Density-matrix conditions for a 12-site piece of the square lattice in the Hubbard model

The sites, with one orbital each, lie on a square grid:

 1   2       3
 4   5   6   7   8
         9  10
        11  12

The 14 nearest-neighbour bonds are 1–2, 4–5–6–7–8, 9–10, 11–12, 1–4, 2–5, 3–7, 6–9, 7–10, 9–11 and 10–12. The Hamiltonian is H = −t Σ hᵢⱼ + U Σ nᵢ↑nᵢ↓, where hᵢⱼ = Σσ (c†ᵢσ cⱼσ + h.c.) hops along a bond. Here t = 1 and U = 2, so energies are in units of t.

We bound E₀, the lowest energy of this finite lattice model with six electrons and any spin, by minimizing ⟨H⟩ under conditions that every two-electron density matrix obeys. The dual solutions are verified in interval arithmetic.

Bounds are rounded outwards (lower ones down, upper ones up). Gaps, gains and their percentages come from the printed numbers, and those marked ≤ are rounded up.

The one-electron levels are ±2.650, ±2.052, ±1.460, ±0.797 and 0 (four times), so six free electrons close a shell below a gap of 0.663. The best determinant found gives E₀ ≤ −10.7121 and a Lanczos vector of spin 0 over 48,400 determinants gives E₀ ≤ −11.0598, a correlation energy of 0.3477.

Averaged over spin rotations and the four permutations of the sites that preserve H, the one- and two-electron density matrices have 2967 distinct entries, which fix ⟨H⟩ and are tied by ⟨Σnᵢ⟩ = 6 and ⟨c†c(Σnᵢ − 6)⟩ = 0. Condition D asks for ⟨A†A⟩ ≥ 0 for every combination A of products cc, which gives blocks of 78 singlet and 66 triplet pairs. Alone, it lets all 15 electron pairs take the ground state of two electrons with the one-body terms divided by 5. That energy is at least −0.9798 for a singlet and −0.9405 for a triplet, so E₀ ≥ 15×(−0.9798) = −14.6970. This puts 5.42 electrons in one orbital.

Q does the same for c†c†, and G for c†c less a constant, with 144 charge and 144 spin operators. T1 and T2 ask for ⟨A†A + AA†⟩ ≥ 0 with A made of ccc or of c†cc, in which three-electron terms cancel. Here their terms lie on at most two sites or on one of the 23 connected triples. Symmetry splits the blocks further.

conditions | largest block | seconds | E₀ ≥ | gap/correlation energy
DQ | 57 | 14 | −11.584 | 151%
DG | 102 | 15 | −11.1031 | 12%
DQG | 102 | 16 | −11.0898 | 8.6%
DQG + T1 | 127 | 18 | −11.0898 | 8.6%
DQG + T2 terms within a bond | 102 | 14 | −11.0898 | 8.6%
DQG + T2 terms on any two sites | 286 | 32 | −11.0876 | 8.0%
DQG + T1 + T2 | 391 | 49 | −11.0765 | 4.8%

The optima found violate the missing conditions by these lowest eigenvalues, for A with a unit vector of coefficients over distinct products of spin orbitals.

optimum | Q (singlet, triplet) | G (charge, spin) | T1 (spin ½, 3/2) | T2 (spin ½, 3/2)
D | −1.9, −1.9 | −2.2, −11 | −1.6, −1.1 | −5.8, −5.6
DQ | imposed | −0.058, −0.13 | −0.018, −0.0038 | −0.12, −0.12
DG | −0.027, ≥ 0 | imposed | −0.012, ≥ 0 | −0.0090, −0.0014
DQG | imposed | imposed | ≥ 0, ≥ 0 | −0.0034, −0.00093
DQG + T1 | imposed | imposed | imposed | −0.0034, −0.00093

A most violated T2 operator at the DQG optimum has 5%, 71% and 24% of its weight on one, two and three sites. Of the 0.0133 that T1 and T2 gain together, T1 alone brings 0% and T2 within bonds 0%. Taking one block out of DQG lowers its unrounded bound by 0.186 for D's singlets, 0.178 for G's spin block, 0.013 for Q's singlets, 0.008 for G's charge block and 0.005 for D's triplets, and by under 0.001 for Q's triplets. Some of the uncertified optimal moments compare with the symmetry-averaged trial state's as follows.

moment | DQ | DQG | all five | trial state
⟨n₁⟩ | 0.461 | 0.457 | 0.458 | 0.457
⟨n₂⟩ | 0.472 | 0.460 | 0.459 | 0.460
⟨n₃⟩ | 0.353 | 0.360 | 0.363 | 0.365
⟨n₅⟩ | 0.565 | 0.564 | 0.563 | 0.561
⟨n₆⟩ | 0.450 | 0.455 | 0.450 | 0.443
⟨n₁↑n₁↓⟩ | 0.008 | 0.027 | 0.027 | 0.027
⟨n₂↑n₂↓⟩ | 0.007 | 0.028 | 0.028 | 0.029
⟨n₃↑n₃↓⟩ | 0.002 | 0.011 | 0.012 | 0.013
⟨n₅↑n₅↓⟩ | 0.018 | 0.048 | 0.048 | 0.049
⟨n₆↑n₆↓⟩ | 0.006 | 0.024 | 0.027 | 0.029
⟨h₁₂⟩ | 0.897 | 0.889 | 0.890 | 0.892
⟨h₂₅⟩ | 0.954 | 0.948 | 0.948 | 0.951
⟨h₃₇⟩ | 0.972 | 0.996 | 1.003 | 1.011
⟨h₅₆⟩ | 0.596 | 0.610 | 0.608 | 0.595
⟨h₆₇⟩ | 0.949 | 0.956 | 0.959 | 0.965
⟨S₁·S₂⟩ | −0.107 | −0.081 | −0.081 | −0.082
⟨S₂·S₅⟩ | −0.135 | −0.099 | −0.099 | −0.099
⟨S₃·S₇⟩ | −0.153 | −0.111 | −0.112 | −0.115
⟨S₅·S₆⟩ | −0.049 | −0.038 | −0.038 | −0.035
natural occupation 2 | 1.972 | 1.958 | 1.956 | 1.957
natural occupation 3 | 1.885 | 1.913 | 1.922 | 1.942
natural occupation 4 | 0.028 | 0.043 | 0.043 | 0.031
natural occupation 5 | 0.026 | 0.023 | 0.022 | 0.021

As the electron number N varies, the first three rungs give these lower bounds.

N | best determinant | trial spin | E₀ ≤ | DQ | DG | DQG | last gap/correlation energy
2 | −5.03995 | 0 | −5.10620 | −5.10621 | −5.10621 | −5.10621 | ≤0.02%
3 | −6.9931 | 1/2 | −7.0768 | −7.133 | −7.0834 | −7.0799 | 3.7%
4 | −8.5999 | 0 | −8.7921 | −8.980 | −8.8022 | −8.7977 | 2.9%
5 | −9.824 | 1/2 | −10.047 | −10.380 | −10.084 | −10.074 | 12%
6 | −10.7121 | 0 | −11.0598 | −11.584 | −11.1031 | −11.0898 | 8.6%
7 | −11.060 | 1/2 | −11.460 | −12.255 | −11.591 | −11.560 | 25%
8 | −11.076 | 0 | −11.621 | −12.658 | −11.792 | −11.736 | 21%